Choosing moments to bound the energy of a seven-site cluster with 10 bonds in the Hubbard model

The seven sites have one orbital each, and the 10 bonds are 1–2–3–4, 6–7, 1–3, 1–4, 1–6, 2–4, 2–5 and 3–5. The Hamiltonian is H = −t Σ hᵢⱼ + U Σ nᵢ↑nᵢ↓, where hᵢⱼ = Σσ (c†ᵢσ cⱼσ + h.c.) hops along a bond. Here t = 1 and U = 8, so energies are in units of t.

E₀ is the lowest energy of this finite lattice model with four electrons. Which of 10 families of constraints raise a lower bound on it most cheaply?

Bounds are rounded outwards (lower ones down, upper ones up), and in the table of candidates, shares between 1.5% and 2% are rounded down. Unless stated otherwise, gaps and percentages come from the printed numbers.

The one-electron levels are −3.390, −1.215, −0.303, 0.592, 1, 1.444 and 1.872, so four free electrons close a shell below a gap of 0.912, at a total of −9.21. With the interaction, the best determinant found, with Sᶻ = 1, gives E₀ ≤ −5.83332, and a Lanczos vector of spin 0 over 441 determinants gives E₀ ≤ −6.94508. Their difference, 1.11176, serves as the correlation energy.

A ground state makes the matrix ⟨A†B⟩ positive semidefinite for A, B in any list of operators, and has ⟨A†(Σnᵢ − 4)⟩ = 0, so the least ⟨H⟩ under these conditions is a lower bound. The first list has 1, cᵢσ, nᵢ, nᵢ↑nᵢ↓, cᵢ↑cᵢ↓, the spins Sᵢ and their adjoints. Averaging over spin rotations and the symmetry (2↔3) leaves 123 unknown moments, and the bound is −9.20982, which up to rounding is no better than dropping the interaction. No state has the optimal moments found. They make site 6 empty, single and double with probabilities p₀ = 0.000, p₁ = 1.000 and p₂ = 0.000, for which Cauchy–Schwarz limits √(⟨h₁₆⟩² + ⟨h₆₇⟩²) to √(8p₁)(√p₀ + √p₂) = 0.00, yet they have √(1.028² + 1.603²) = 1.90.

At site 4 the equations of motion are
  [c₄↑, H] = −c₁↑ − c₂↑ − c₃↑ + 8n₄↓c₄↑,
  [n₄↓c₄↑, H] = 8n₄↓c₄↑ − (n₄↓c₁↑ − S⁻₄c₁↓ + c†₁↓c₄↑c₄↓) − (n₄↓c₂↑ − S⁻₄c₂↓ + c†₂↓c₄↑c₄↓) − (n₄↓c₃↑ − S⁻₄c₃↓ + c†₃↓c₄↑c₄↓).
They suggest some of these 10 candidates, each taken together with adjoints, spin-rotated images and i ↔ j:
- Hubbard operators: nᵢ↓cᵢ↑ on the 7 sites
- hops: Σσ c†ᵢσ cⱼσ on the 10 bonds
- triplet pairs: cᵢ↑cⱼ↑ on the 10 bonds
- spin-dressed electrons: Sᶻᵢcⱼ↑ + S⁻ᵢcⱼ↓ on the 10 bonds
- pair-dressed holes: c†ⱼ↓cᵢ↑cᵢ↓ on the 10 bonds
- spin twists: Sᵢ×Sⱼ on the 10 bonds
- distant spin dressings: Sᶻᵢcₖ↑ + S⁻ᵢcₖ↓ on the 6 pairs i, k two bonds apart
- distant hops: c†ᵢσ cₖσ′ on the 6 pairs i, k two bonds apart
- three-site density matrices: ρ ⪰ 0 on the 13 connected triples
- stationarity conditions: ⟨[H, A†B]⟩ = 0, true of any eigenstate, for A and B of the form cᵢ↑ or nᵢ↓cᵢ↑

Each round tries every candidate left. The table gives the share of the remaining gap that it closes, and in brackets the moments that it adds. Of those that close at least 2% and a third of the round's largest share, the best per added moment is kept. A row ends when its family is kept. We stop after six rounds. Figures for sets whose bounds aren't printed use unrounded values.

candidate | round 1 | round 2 | round 3 | round 4 | round 5 | round 6
Hubbard operators | 66% (47)
hops | 19% (128) | 1.6% (115) | 7% (97) | 4% (84) | 1% (46) | 0.5% (46)
triplet pairs | 0% (24) | 0% (24) | 0% (24) | 0% (24) | 0% (10) | 0% (10)
spin-dressed electrons | 0% (167) | 76% (191)
pair-dressed holes | 58% (149) | 25% (195) | 23% (270) | 27% (321) | 34% (224) | 32% (224)
spin twists | 0% (24) | 0% (24) | 0% (24) | <0.1% (24) | 0.2% (10) | 0.1% (10)
distant spin dressings | 0% (96) | 36% (123) | 39% (201)
distant hops | <0.1% (112) | 0.1% (102) | 0.5% (81) | 0.4% (67) | 0.1% (62) | 0.1% (62)
three-site density matrices | 71% (569) | 77% (534) | 56% (437) | 56% (417)
stationarity conditions | 0% (61) | 18% (44) | 3% (44) | 3% (44) | 12% (24)

round | added | moments | largest block | seconds for the kept set | E₀ ≥ | gap/correlation energy
1 | Hubbard operators | 170 | 12 | 0.05 | −7.71538 | 69%
2 | spin-dressed electrons | 361 | 25 | 0.1 | −7.12817 | 16%
3 | distant spin dressings | 562 | 35 | 0.2 | −7.05683 | 10%
4 | three-site density matrices | 979 | 35 | 1.1 | −6.99477 | 4.5%
5 | stationarity conditions | 1003 | 35 | 1.4 | −6.98904 | 4.0%
6 | pair-dressed holes | 1227 | 48 | 2.0 | −6.97508 | 2.7%

The spin-dressed electrons work together with the Hubbard operators: they raise the bound by under 0.001 in round 1, but by 0.58721 in round 2. Once the spin-dressed electrons are in, the gain from three-site density matrices falls from 0.596 to 0.103. Leaving one family out of the final set multiplies its gap by 4.2 (Hubbard operators), 2.6 (spin-dressed electrons), 1.63 (distant spin dressings), 2.6 (three-site density matrices), 1.09 (stationarity conditions) and 1.47 (pair-dressed holes).

Here are some uncertified moments of the optima found, beside the symmetry-averaged trial state's. Spin correlations are left out where the energy needn't fix them yet.

moment | round 1 | round 2 | round 6 | trial state
⟨n₁⟩ | 0.592 | 0.579 | 0.584 | 0.584
⟨n₂⟩ | 0.481 | 0.513 | 0.519 | 0.522
⟨n₄⟩ | 0.537 | 0.473 | 0.457 | 0.455
⟨n₅⟩ | 0.600 | 0.643 | 0.614 | 0.611
⟨n₆⟩ | 0.672 | 0.627 | 0.638 | 0.640
⟨n₁↑n₁↓⟩ | 0.014 | 0.020 | 0.023 | 0.023
⟨n₂↑n₂↓⟩ | 0.014 | 0.019 | 0.020 | 0.021
⟨n₄↑n₄↓⟩ | 0.011 | 0.011 | 0.013 | 0.013
⟨n₅↑n₅↓⟩ | 0.006 | 0.008 | 0.009 | 0.009
⟨n₆↑n₆↓⟩ | 0.002 | 0.013 | 0.017 | 0.018
⟨h₁₂⟩ | 0.657 | 0.646 | 0.649 | 0.653
⟨h₁₄⟩ | 1.009 | 0.868 | 0.831 | 0.836
⟨h₁₆⟩ | 0.663 | 0.746 | 0.764 | 0.739
⟨h₂₃⟩ | 0.940 | 0.922 | 0.932 | 0.934
⟨h₂₄⟩ | 0.739 | 0.790 | 0.804 | 0.807
⟨S₁·S₂⟩ | – | −0.063 | −0.063 | −0.061
⟨S₁·S₄⟩ | – | −0.101 | −0.114 | −0.115
⟨S₁·S₆⟩ | – | −0.087 | −0.093 | −0.099
⟨S₂·S₃⟩ | – | −0.133 | −0.139 | −0.142

The mean occupations per one-electron orbital, each rounded on its own, are:

level | round 1 | round 2 | round 6 | trial state
−3.390 | 1.870 | 1.855 | 1.852 | 1.852
−1.215 | 1.375 | 1.433 | 1.492 | 1.505
−0.303 | 0.735 | 0.439 | 0.325 | 0.298
0.592 | 0.003 | 0.133 | 0.150 | 0.154
1.000 | 0.011 | 0.052 | 0.053 | 0.055
1.444 | 0.003 | 0.047 | 0.068 | 0.076
1.872 | 0.002 | 0.042 | 0.059 | 0.060

With the multipliers checked in interval arithmetic, the families kept give −6.97508 ≤ E₀ ≤ −6.94508. For other values of U, here is the bracket with the first list and Hubbard operators, and the share of it that one more family closes.

U | −8 | −2 | 1 | 2 | 4 | 16
E₀ ≤ | −18.954 | −10.831 | −8.638 | −8.198 | −7.593 | −6.407
E₀ ≥ | −19.417 | −10.965 | −8.695 | −8.397 | −8.074 | −7.435
hops | 0% | 0% | 0% | 0.4% | 2% | 2%
triplet pairs | 0% | 0% | 0% | 0% | 0% | 0%
spin-dressed electrons | 24% | 60% | 80% | 81% | 80% | 74%
pair-dressed holes | 28% | 40% | 36% | 37% | 34% | 19%
spin twists | 0% | 0% | 0% | 0% | 0% | 0%
distant spin dressings | 9% | 37% | 52% | 51% | 44% | 27%
distant hops | 0% | 0% | 0% | 0% | 0% | 0.4%
three-site density matrices | 54% | 64% | 80% | 80% | 78% | 78%
stationarity conditions | 3% | 3% | 15% | 18% | 19% | 18%